Is there a complete gap above band 1 of a hexagonal lattice with plane group p3?

An atom in the infinite continuum has H = −∇² + V with

V = 3 [cos 2x + cos 2y + cos(2x − 2y)] + 3 [sin(3x − y) − sin(2x − 3y) − sin(x + 2y)].

The coordinates are the phases bᵢ·r of the cell's reciprocal basis, so ∇² = ∂x² + ∂x∂y + ∂y², with energies in units of ħ²b₁²/2m. Reciprocal vectors G = (h, j) have integer entries, and |G|² = h² + hj + j². Bound Δ = min E₂(k) − max E₁(k), over the whole Brillouin zone of the primitive cell.

Bounds are rounded outwards (lower ones down, upper ones up), and squared distances are rounded up. Percentages and bounds on Δ come from the printed numbers, unless marked “before rounding” or “by slope”.

Term by term V ≥ −(3×3 + 3×3) = −18, and subdividing the cell proves V ≥ v = −12.3. Treated as separate oscillators (uncertified), the wells give Δ ≈ 1.0.

well at (in units of π) | per primitive cell | V | curvatures κ | quanta √(2κ) | lowest level
(4/3, 2/3) | 1 | −12.3 | 36.3, 36.3 | 8.52, 8.52 | −3.8
(0.52, 0.12) | 3 | −10.8 | 20.7, 45.1 | 6.43, 9.50 | −2.8
(0.62, 0.92) | 3 | −5.9 | 15.5, 24.0 | 5.57, 6.93 | 0.4

Symmetry and time reversal leave 1/6 of the zone, a triangle with corners Γ = (0, 0), K′ = (2/3, −1/3) and K = (1/3, 1/3), where |k|² ≤ 1/3. Plane waves up to a cutoff give upper bounds. On the rest H(k) ≥ d(G) = (|G| − |k|max)² − 12.3. If every d exceeds −3.7, subtracting Σ V|G⟩⟨G|V/(d + 3.7) over them (Schur) gives a lower matrix, whose levels below −3.7 are lower bounds at every k. Where a coarse search puts the edges, the two matrices give:

G² up to | waves | least d | E₁ at K′ | E₂ at K′
3 | 13 | (√4 − 0.577)² − 12.3 ≈ −10.3 | ≤ −1.719, no lower bound | ≤ −1.518, no lower bound
4 | 19 | (√7 − 0.577)² − 12.3 ≈ −8.0 | ≤ −2.418, no lower bound | ≤ −2.009, no lower bound
13 | 55 | (√16 − 0.577)² − 12.3 ≈ −0.6 | [−6.031, −4.376] | [−4.873, −3.544]
27 | 97 | (√28 − 0.577)² − 12.3 ≈ 9.9 | [−4.783, −4.672] | [−3.845, −3.759]
49 | 187 | (√52 − 0.577)² − 12.3 ≈ 31.7 | [−4.7277, −4.7264] | [−3.80194, −3.80095]
81 | 301 | (√84 − 0.577)² − 12.3 ≈ 61.5 | [−4.727293, −4.727284] | [−3.801657, −3.801648]

With 301 waves, the symmetry points and corners show that Δ ≤ −3.801 + 4.728 = 0.927:

k | levels for V = 0 | E₁ | E₂
Γ | 0, 1 (×6) | [−4.728, −4.727] | [−3.782, −3.781]
M = (1/2, 0) | 1/4 (×2) | [−4.728, −4.727] | [−3.801, −3.800]
K′ | 1/3 (×3) | [−4.728, −4.727] | [−3.802, −3.801]

In between, use that H(k) − |k|² is affine in k. Cut the domain into six cells and freeze the lowest state of each centre. Its energy is at least E₁ and convex in k, so the corners prove E₁ ≤ −4.697:

corners | top Ritz value there
Γ, (1/3, −1/6), (1/6, 1/6) | −4.699, −4.699, −4.699
(1/6, 1/6), (1/3, −1/6), (1/3, 1/12) | −4.711, −4.697, −4.718
(1/6, 1/6), (1/3, 1/12), K | −4.711, −4.718, −4.697
(1/3, −1/6), (1/2, 0), (1/3, 1/12) | −4.697, −4.711, −4.718
(1/3, −1/6), K′, (1/2, 0) | −4.699, −4.699, −4.699
(1/3, 1/12), (1/2, 0), K | −4.718, −4.711, −4.697

For E₂, cut the domain afresh, and in each cell add to the lower matrix a large multiple of the projector on the centre's lowest state. That has rank one, so the least eigenvalue μ is still at most E₂. For any point c, μ − |k − c|² is concave in k, so its least value at the corners bounds the whole cell. With rounded entries this gives E₂ ≥ −3.829:

corners | μ there | c | squared distance to c | least difference
Γ, (1/3, −1/6), (1/6, 1/6) | −3.782, −3.796, −3.796 | (0.19, 0) | 0.037, 0.025, 0.025 | −3.821
(1/6, 1/6), (1/3, −1/6), (1/3, 1/12) | −3.796, −3.796, −3.800 | (0.27, 0) | 0.022, 0.022, 0.017 | −3.818
(1/6, 1/6), (1/3, 1/12), K | −3.796, −3.799, −3.803 | (0.26, 0.25) | 0.024, 0.021, 0.019 | −3.822
(1/3, −1/6), (1/2, 0), (1/3, 1/12) | −3.796, −3.802, −3.799 | (0.42, −0.08) | 0.023, 0.020, 0.021 | −3.822
(1/3, −1/6), K′, (1/2, 0) | −3.797, −3.803, −3.801 | (0.51, −0.17) | 0.031, 0.026, 0.028 | −3.829
(1/3, 1/12), (1/2, 0), K | −3.800, −3.801, −3.803 | (0.41, 0.17) | 0.021, 0.022, 0.021 | −3.824

Conversely, E₁ ≥ −4.727293 at K′ and E₂ ≤ −3.801648 there too, so Δ ≤ 0.925645. The slack is the distance to that, as a share of its size. Now bisect the worst cell repeatedly, each half keeping its parent's bound if that is better. Here the corner values and distances aren't rounded. For comparison, the last column uses only that √(E + 12.3) has slope at most 1 in k, with at least as many cells.

cells | max E₁ ≤ | min E₂ ≥ | Δ ≥ | slack | time | Δ ≥, by slope
1 + 1 | −4.616 | −3.909 | 0.707 | 24% | 0.3 s | −2.849
6 + 6 | −4.697 | −3.828 | 0.869 | 6.1% | 1.5 s | −1.040
24 + 24 | −4.719 | −3.808 | 0.911 | 1.6% | 5.1 s | −0.058
100 + 100 | −4.7254 | −3.8022 | 0.9232 | 0.26% | 20 s | 0.434
400 + 400 | −4.72682 | −3.80166 | 0.92516 | 0.052% | 120 s | 0.680
1600 + 400 | −4.72718 | −3.80166 | 0.92552 | 0.014% | 170 s | 0.803

So 0.92552 ≤ Δ ≤ 0.925645, and the gap is complete. Before rounding, the cutoff's uncertainty in the two levels behind the upper bound makes up 13% of this interval. Discarding the cells whose bounds rule them out puts the minimum within 0.051 of K, up to symmetry. The oscillator estimate is about 1.1 times the gap.

The same proof at other depths gives:

V scaled by | max E₁ | min E₂ | Δ
0.25 | [−0.109, −0.107] | [−0.043, −0.040] | [0.064, 0.069]
0.5 | [−1.248, −1.244] | [−0.931, −0.928] | [0.313, 0.320]
0.75 | [−2.848, −2.844] | [−2.244, −2.240] | [0.600, 0.608]
1 | [−4.727293, −4.72718] | [−3.80166, −3.801648] | [0.92552, 0.925645]